Lower bounds from smaller clusters, for p p p̄ p̄ K⁻

Five point charges move in continuous three-dimensional space, with H = Σ pᵢ²/2mᵢ + Σᵢ<ⱼ qᵢqⱼ/rᵢⱼ and ħ = 1. Particles 1 to 5 are p, p, p̄, p̄, K⁻, with charges +1, +1, −1, −1, −1 and masses 8.88, 8.88, 8.88, 8.88, 4.672 in muon masses, so that energies are in muonic hartree. Only Coulomb forces act, and nothing decays. E is the bottom of the spectrum, at zero total momentum, with identical particles symmetric in space. Labels such as 13 name groups of particles. Bound E by splitting H.

Bounds are rounded outwards (lower ones down, upper ones up), with each ν in the sums over pairs rounded down. Gaps, and percentages of them, come from the printed numbers.

If H is split into pieces, E is at least the sum of their ground energies. An attraction −g/r with kinetic energy νk²/2, where the momentum k is conjugate to the separation, has the ground energy −g²/(2ν). An isolated pair has ν = 1/mᵢ + 1/mⱼ:
attracting pairs | g | ν | energy alone
13, 14, 23, 24 | 1 | 1/8.88 + 1/8.88 | −2.22
15, 25 | 1 | 1/8.88 + 1/4.672 | −1.531

Drop the repulsions (12, 34, 35, 45) and divide each particle's kinetic energy equally among its attractions. Rounded down, the pairs get ν₁₃ = ν₁₄ = ν₂₃ = ν₂₄ = 0.09384; ν₁₅ = ν₂₅ = 0.1445, so E ≥ −½[4 × 1/0.09384 + 2 × 1/0.1445] ≥ −28.234. Better, particle 1 gives 0.48 to 13, 0.49 to 14 and 0.03 to 15; 2 gives 0.49 to 23, 0.48 to 24 and 0.03 to 25; 3 gives 0.5 to 13 and 0.5 to 23; 4 gives 0.5 to 14 and 0.5 to 24; 5 gives 0.5 to 15 and 0.5 to 25. Then ν₁₃ = ν₁₅ = ν₂₄ = ν₂₅ = 0.1103; ν₁₄ = ν₂₃ = 0.1114, and E ≥ −½[4 × 1/0.1103 + 2 × 1/0.1114] ≥ −27.110.

At zero total momentum p₁ can be eliminated, and any combination Σcₙpₙ with cⱼ − cᵢ = 1 (and c₁ = 0) is conjugate to the separation of i and j. A semidefinite program picks
k₁₃ = 0.542p₂ + p₃ + 0.393p₄ + 0.393p₅, ν₁₃ = 0.1524
k₁₄ = 0.542p₂ + 0.393p₃ + p₄ + 0.393p₅, ν₁₄ = 0.1524
k₁₅ = 0.346p₂ + 0.251p₃ + 0.251p₄ + p₅, ν₁₅ = 0.1908
k₂₃ = −0.542p₂ + 0.458p₃ − 0.15p₄ − 0.149p₅, ν₂₃ = 0.1524
k₂₄ = −0.542p₂ − 0.15p₃ + 0.458p₄ − 0.149p₅, ν₂₄ = 0.1524
k₂₅ = −0.346p₂ − 0.095p₃ − 0.095p₄ + 0.654p₅, ν₂₅ = 0.1908
To three decimals, Σνk² is 0.225p₂² + 0.225p₃² + 0.225p₄² + 0.326p₅² + 0.225p₂·p₃ + 0.225p₂·p₄ + 0.225p₂·p₅ + 0.225p₃·p₄ + 0.225p₃·p₅ + 0.225p₄·p₅, and twice the kinetic energy is 0.225p₂² + 0.225p₃² + 0.225p₄² + 0.327p₅² + 0.225p₂·p₃ + 0.225p₂·p₄ + 0.225p₂·p₅ + 0.225p₃·p₄ + 0.225p₃·p₅ + 0.225p₄·p₅. Unrounded, the latter minus the former is positive semidefinite. So E ≥ −½[4 × 1/0.1524 + 2 × 1/0.1908] ≥ −18.365.

A triple can also keep part of a repulsion. Each takes a positive part of the kinetic form, which fixes its three ν (rounded here, with their shares of the isolated values; the rest of each is spent in triples that lack that pair). Its energy is at least inf (hφ)/φ for its Hamiltonian h and any φ > 0 (Barta). Here log φ is a polynomial of 255 terms in compactified distances, and Bernstein expansions verify the infimum. With optimized shares:
134 (and likewise 234): potential −0.41/r₁₃ − 0.41/r₁₄ + 0.5/r₃₄, with ν₁₃ = 0.08076 (36%), ν₁₄ = 0.08076 (36%), ν₃₄ = 0.00020 (0.089%). Its pair 13 alone would have −1.041, and the triple is above −1.0479.
135 (and likewise 145, 235, 245): potential −0.3/r₁₃ − 0.385/r₁₅ + 0.5/r₃₅, with ν₁₃ = 0.05837 (26%), ν₁₅ = 0.09613 (29%), ν₃₅ = 0.00469 (1.4%). Its pair 13 alone would have −0.7709, and the triple is above −0.7736.
123 (and likewise 124): potential −0.29/r₁₃ − 0.29/r₂₃ + 0.36/r₁₂, with ν₁₃ = 0.06270 (28%), ν₂₃ = 0.06270 (28%), ν₁₂ < 0.00001. Its pair 13 alone would have −0.6707, and the triple is above −0.6716.
125: potential −0.23/r₁₅ − 0.23/r₂₅ + 0.28/r₁₂, with ν₁₅ = 0.07234 (22%), ν₂₅ = 0.07234 (22%), ν₁₂ < 0.00001. Its pair 15 alone would have −0.3656, and the triple is above −0.3724.
So E ≥ −2 × 1.0479 − 4 × 0.7736 − 2 × 0.6716 − 0.3724 ≥ −6.906.

From above, 300 correlated Gaussians give E ≤ −4.594, in ball arithmetic. Relative to that energy:
pieces | E ≥ | gap | seconds
pairs, equal shares | −28.234 | 515% | –
pairs, tuned shares | −27.110 | 490% | –
pairs, mixed momenta | −18.365 | 300% | 0.03
triples | −6.906 | 50% | 90
Thus −6.906 ≤ E ≤ −4.594, from the row for triples. Triples close 83% of the gap that pairs leave.

The rest is uncertified. The triples' own trial energies add up to −6.874, so up to about 1.4% of their gap comes from bounding them, and the rest from the splitting. With the repulsions dropped, the best triples would give about −17.8. In the Gaussian state the repulsion is 1.96 (12), 1.92 (34) and 1.64 (35, 45), or 40% of the pairs' gap of 13.771. Each triple's mean in that state exceeds its bound. The last column is the loss, relative to |E|, of the best splitting without that triple and its copies.
triple | mean | excess, over all copies | loss without it
134 (×2) | −0.8325 | 0.4308 | 31%
135 (×4) | −0.5008 | 1.0912 | 62%
123 (×2) | −0.5420 | 0.2592 | 32%
125 | 0.1583 | 0.5307 | 4.0%

The relaxations' optimal ⟨1/r⟩, beside the Gaussian state's:
pairs | coupling | pairs' optimum | triples' optimum | Gaussians
12 | +1 | dropped | 0.55 | 1.96
13, 14, 23, 24 | −1 | 6.56 | 2.6 | 3.19
15, 25 | −1 | 5.24 | 2.0 | 0.978
34 | +1 | dropped | 0.17 | 1.92
35, 45 | +1 | dropped | under 0.02 | 0.822